Energy bounds for the spin-½ XX–Ising chain with period-doubling bonds

An infinite chain has spins Sₙ of length ½ (ħ = 1). A bond of type A adds SˣₙSˣₙ₊₁ + SʸₙSʸₙ₊₁ to H, and one of type B adds 0.5 SᶻₙSᶻₙ₊₁. The letters are those of the infinite word that A → AB, B → AA generates. Bound the ground-state energy per site, e.

Bounds are rounded outwards (lower ones down, upper ones up). Gaps come from the printed bounds.

The word begins ABAAABABABAAABAAABAAABAB. The letter counts transform by [[1, 2], [1, 0]], with leading eigenvalue 2, so A and B have frequencies 2/3 and 1/3. Counting longer words in the substituted ones gives theirs likewise. Share each term equally among the windows of three spins that hold it. H is the sum of the windows' operators, so e is at least the mean of their lowest levels.

bonds | frequency | operator | lowest level
AA | 1/3 | 0.5 (Sˣ₁Sˣ₂ + Sʸ₁Sʸ₂) + 0.5 (Sˣ₂Sˣ₃ + Sʸ₂Sʸ₃) | −√2/4 ≈ −0.3536
AB | 1/3 | 0.5 (Sˣ₁Sˣ₂ + Sʸ₁Sʸ₂) + 0.25 Sᶻ₂Sᶻ₃ | −√17/16 ≈ −0.2577
BA | 1/3 | 0.25 Sᶻ₁Sᶻ₂ + 0.5 (Sˣ₂Sˣ₃ + Sʸ₂Sʸ₃) | −√17/16 ≈ −0.2577

So e ≥ −0.2897.

On four spins equal shares give −0.2920. Shares may depend on the word, if they still add up along the chain. These optimized and rounded ones do better:

bonds | frequency | operator | lowest level
AAA | 1/6 | 0.3 (Sˣ₁Sˣ₂ + Sʸ₁Sʸ₂) + 0.4 (Sˣ₂Sˣ₃ + Sʸ₂Sʸ₃) + 0.3 (Sˣ₃Sˣ₄ + Sʸ₃Sʸ₄) | −√13/10 ≈ −0.36056
AAB | 1/6 | 0.3 (Sˣ₁Sˣ₂ + Sʸ₁Sʸ₂) + 0.7 (Sˣ₂Sˣ₃ + Sʸ₂Sʸ₃) + 0.25 Sᶻ₃Sᶻ₄ | −0.39664
ABA | 1/3 | 0 | 0
BAA | 1/6 | 0.25 Sᶻ₁Sᶻ₂ + 0.7 (Sˣ₂Sˣ₃ + Sʸ₂Sʸ₃) + 0.3 (Sˣ₃Sˣ₄ + Sʸ₃Sʸ₄) | −0.39664
BAB | 1/6 | 0.25 Sᶻ₁Sᶻ₂ + Sˣ₂Sˣ₃ + Sʸ₂Sʸ₃ + 0.25 Sᶻ₃Sᶻ₄ | −√17/8 ≈ −0.51539

So e ≥ −0.2783.

On five spins equal shares give −0.2815. These optimized and rounded ones do better:

bonds | frequency | operator | lowest level
AAAB | 1/6 | 0.16 (Sˣ₁Sˣ₂ + Sʸ₁Sʸ₂) + 0.46 (Sˣ₂Sˣ₃ + Sʸ₂Sʸ₃) + 0.74 (Sˣ₃Sˣ₄ + Sʸ₃Sʸ₄) + 0.22 Sᶻ₄Sᶻ₅ | −0.5114
AABA | 1/6 | 0.04 (Sˣ₁Sˣ₂ + Sʸ₁Sʸ₂) + 0.08 (Sˣ₂Sˣ₃ + Sʸ₂Sʸ₃) + 0.04 Sᶻ₃Sᶻ₄ + 0.02 (Sˣ₄Sˣ₅ + Sʸ₄Sʸ₅) | −0.0560
ABAA | 1/6 | 0.02 (Sˣ₁Sˣ₂ + Sʸ₁Sʸ₂) + 0.02 Sᶻ₂Sᶻ₃ + 0.08 (Sˣ₃Sˣ₄ + Sʸ₃Sʸ₄) + 0.04 (Sˣ₄Sˣ₅ + Sʸ₄Sʸ₅) | −0.0550
ABAB | 1/6 | 0.02 (Sˣ₁Sˣ₂ + Sʸ₁Sʸ₂) + 0.12 Sᶻ₂Sᶻ₃ + 0.48 (Sˣ₃Sˣ₄ + Sʸ₃Sʸ₄) + 0.12 Sᶻ₄Sᶻ₅ | −0.2543
BAAA | 1/6 | 0.22 Sᶻ₁Sᶻ₂ + 0.74 (Sˣ₂Sˣ₃ + Sʸ₂Sʸ₃) + 0.46 (Sˣ₃Sˣ₄ + Sʸ₃Sʸ₄) + 0.16 (Sˣ₄Sˣ₅ + Sʸ₄Sʸ₅) | −0.5114
BABA | 1/6 | 0.12 Sᶻ₁Sᶻ₂ + 0.48 (Sˣ₂Sˣ₃ + Sʸ₂Sʸ₃) + 0.14 Sᶻ₃Sᶻ₄ + 0.02 (Sˣ₄Sˣ₅ + Sʸ₄Sʸ₅) | −0.2551

So e ≥ −0.2739.

From above, cut the chain into blocks in symmetrized ground states, so that cut bonds average to zero. For example, open blocks have ground energies −0.500 for A, −0.125 for B, −1.118 for AAA, −0.782 for AAB, −1.008 for ABA and −0.559 for BAB. Optimized cuts give e ≤ −0.24999 for blocks of up to 2 spins, −0.2703 for 4, −0.2708 for 6, −0.2713 for 8, −0.2714 for 10, −0.27176 for 12 and −0.27183 for 14. With up to six, the main blocks are ABAAA (38% of the spins), AAABA (37%) and AAA (17%). After 10 substitutions A and B become blocks of 1024 and 1024 spins that tile the chain with the frequencies of A and B. On them, matrix-product states of bond dimension 16 have energies of at most −278.96 and −278.96, so the mean energy over the mean length gives e ≤ −0.27242.

In the optimized lower bounds below, each window may pass to the next any operator on their common spins, which can beat the shares printed above. A gap is the distance to −0.27242, as a fraction of |e| ≈ 0.27242.

spins | words | equal shares | gap | optimized | gap | time
3 | 3 | −0.2897 | 6.3% | −0.2897 | 6.3% | 0.1 s
4 | 5 | −0.2920 | 7.2% | −0.2779 | 2.0% | 0.3 s
5 | 6 | −0.2815 | 3.3% | −0.27340 | 0.36% | 0.5 s
6 | 8 | −0.2813 | 3.3% | −0.27321 | 0.29% | 1 s
7 | 10 | −0.2786 | 2.3% | −0.27269 | 0.099% | 11 s

Hence −0.27269 ≤ e ≤ −0.27242. The lower bound comes from the optimized windows of seven spins in this table, by a separate certificate that is not printed.